Ground-state bootstrap of coupled anharmonic modes

On the whole of ℝ², with ħ = 1, H = ½(p_x² + p_y²) + V and
  V = 0.5x⁴ − y² + y⁴ − 0.5x²y − 0.5x³.
Bound the ground energy E₀ on both sides.

Bounds, including derived ones, are rounded outwards (lower ones down, upper ones up). Widths, growth factors and percentages come from the printed numbers, and keep two significant digits.

The partial derivatives of V are
  V_x = 2x³ − 1.5x² − xy
  V_y = 4y³ − 0.5x² − 2y
Stationarity, ⟨[H, O]⟩ = 0, gives
  O = xp_x: ⟨p_x²⟩ = 2⟨x⁴⟩ − 1.5⟨x³⟩ − ⟨x²y⟩
  O = yp_y: ⟨p_y²⟩ = 4⟨y⁴⟩ − 0.5⟨x²y⟩ − 2⟨y²⟩
  O = p_x: 2⟨x³⟩ − 1.5⟨x²⟩ − ⟨xy⟩ = 0
  O = p_y: 4⟨y³⟩ − 0.5⟨x²⟩ − 2⟨y⟩ = 0
So E₀ = ⟨ε⟩, with ε = 1.5x⁴ + 3y⁴ − 1.25x³ − 1.25x²y − 2y².

Every state has ⟨O†O⟩ ≥ 0, and the ground state also has ⟨O†[H, O]⟩ ≥ 0, as O cannot lower its energy. For O = ∂_x + W, with a polynomial W, these are ⟨P⟩ ≥ 0 and ⟨N⟩ ≥ 0, where
  P = xV_x + W² − W_x, N = ½V_xx − 2WV_x + 0.5|∇W|², and likewise in the other variables.

From below:
  O = ∂_x − 0.3 + 0.9x − 0.2y + 0.1y²: P₁ = 2x⁴ + 0.01y⁴ − 1.5x³ − x²y + 0.18xy² − 0.04y³ + 0.81x² − 0.36xy − 0.02y² − 0.54x + 0.12y − 0.81
  O = ∂_y + 0.1 + 0.2x + 0.8y − 0.6x² + 0.3y²: P₂ = 0.36x⁴ − 0.36x²y² + 4.09y⁴ − 0.24x³ − 1.46x²y + 0.12xy² + 0.48y³ − 0.08x² + 0.32xy − 1.3y² + 0.04x − 0.44y − 0.79
  ε − 0.5P₁ − 0.5P₂ = 0.32x⁴ + 0.18x²y² + 0.95y⁴ − 0.38x³ − 0.02x²y − 0.15xy² − 0.22y³ − 0.365x² + 0.02xy − 1.34y² + 0.25x + 0.16y + 0.8
This equals 0.12 + vᵀGv, where the positive pivots of G's Gaussian elimination show that it is a sum of squares:
  v = (y², x², y, x, 1), G = [0.95, 0.09, −0.11, −0.075, −0.68; 0.09, 0.32, −0.01, −0.19, −0.26; −0.11, −0.01, 0.02, 0.01, 0.08; −0.075, −0.19, 0.01, 0.155, 0.125; −0.68, −0.26, 0.08, 0.125, 0.68], pivots ≈ 0.95, 0.31, 0.0073, 0.041, 0.024
Hence E₀ ≥ 0.12.

From above:
  O = ∂_x + 2.1x − 0.1y: N₃ = −8.4x⁴ + 0.4x³y + 6.3x³ + 3.9x²y − 0.2xy² + 3x² − 1.5x − 0.5y + 2.21
  O = ∂_y − 0.1x + 2.9y: N₄ = 0.8xy³ − 23.2y⁴ − 0.1x³ + 2.9x²y − 0.4xy + 17.6y² + 3.21
  −ε − 0.23N₃ − 0.14N₄ − 0.16V_x − 0.02V_y = 0.432x⁴ − 0.092x³y − 0.112xy³ + 0.248y⁴ − 0.505x³ − 0.053x²y + 0.046xy² − 0.08y³ − 0.44x² + 0.216xy − 0.464y² + 0.345x + 0.155y − 0.9577
This equals −1.44 + vᵀGv:
  v = (y², xy, x², y, x, 1), G = [0.248, −0.056, −0.013, −0.04, 0.0095, −0.242; −0.056, 0.026, −0.046, 0.0135, 0.0228, 0.0847; −0.013, −0.046, 0.432, −0.0493, −0.2525, −0.299; −0.04, 0.0135, −0.0493, 0.02, 0.0233, 0.0775; 0.0095, 0.0228, −0.2525, 0.0233, 0.158, 0.1725; −0.242, 0.0847, −0.299, 0.0775, 0.1725, 0.4823], pivots ≈ 0.25, 0.013, 0.25, 0.0072, 0.0040, 0.016
Hence E₀ ≤ 1.44.

Give weight 1 to x and y and weight 2 to each momentum. Both conditions, for all O up to a total weight, and stationarity, for products of two such O, form a semidefinite program in the moments. Its least and greatest ⟨H⟩ bound E₀, and its duals are checked exactly. The width between the bounds is relative to the zero-point energy, E₀ − min V ≈ 1.41.

constraints | free moments | lower | upper | width | seconds
⟨V⟩ with position moments only | 14 | −0.6506 | none | — | 0.009
weight 2, without ⟨O†[H, O]⟩ ≥ 0 | 11 | 0.20 | none | — | 0.02
weight 2 (8 operators) | 17 | 0.20 | 1.39 | 0.84 | 0.02
weight 3 (16 operators) | 35 | 0.748 | 0.89 | 0.10 | 0.06
weight 4 (30 operators) | 52 | 0.76190 | 0.7668 | 0.0035 | 0.3
weight 5 (50 operators) | 85 | 0.76200013 | 0.762018 | 1.3×10⁻⁵ | 2
weight 6 (80 operators) | 115 | 0.76200066 | 0.76200082 | 1.1×10⁻⁷ | 9

Trial states give E₀ ≤ 0.774 (Hartree product) and E₀ ≤ 0.76200068 (44 oscillator states a variable). The bootstrap's upper bound passes the first at weight 4.

With constraints left out at weight 4, each bound's distance from the opposite end of the best interval, [0.76200066, 0.76200068], grows by the factor in brackets:

restriction | lower | upper
no product of two momenta | 0.76116 (×8.4) | 0.7678 (×1.2)
⟨O†O⟩ only without momenta | 0.41 (×3500) | 1.02 (×54)
⟨O†[H, O]⟩ ≥ 0 only to weight 3, stationarity kept | 0.750 (×120) | 0.89 (×27)
⟨O†O⟩ only to weight 3 | 0.7521 (×98) | 0.834 (×15)
no O of weight 4 acts on y | 0.7524 (×95) | 0.848 (×18)

The same constraints bound other means. The further columns are uncertified.

mean of | certified at weight 4 | a loose optimum at weight 2, without ⟨O†[H, O]⟩ ≥ 0 | Hartree product state
x | [0.3293, 0.3330] | 0.32 | 0.31
y | [0.1464, 0.1536] | 0.060 | 0.15
x² | [0.5158, 0.5202] | 0.71 | 0.50
y² | [0.3967, 0.4026] | 0.66 | 0.40
xy | [0.0835, 0.0881] | 0.16 | 0.046
x⁴ | [0.7054, 0.7119] | 0.74 | 0.66
p_x² | [0.6466, 0.6486] | 0.44 | 0.65

The variance of x is at least 0.404, so the dipole sum rule makes its polarizability at least 4 × 0.404² ≥ 0.652. A Gaussian with variances 0.37 and 0.34, centred at (0.3, 0.11), gives E₀ ≤ 0.8291, above the best upper bound by 4.8% of the zero-point energy. The harmonic approximation min V + ½Σω, with min V ≈ −0.651 and ω ≈ 1.72, 2.58, gives 1.499, which is provably too high.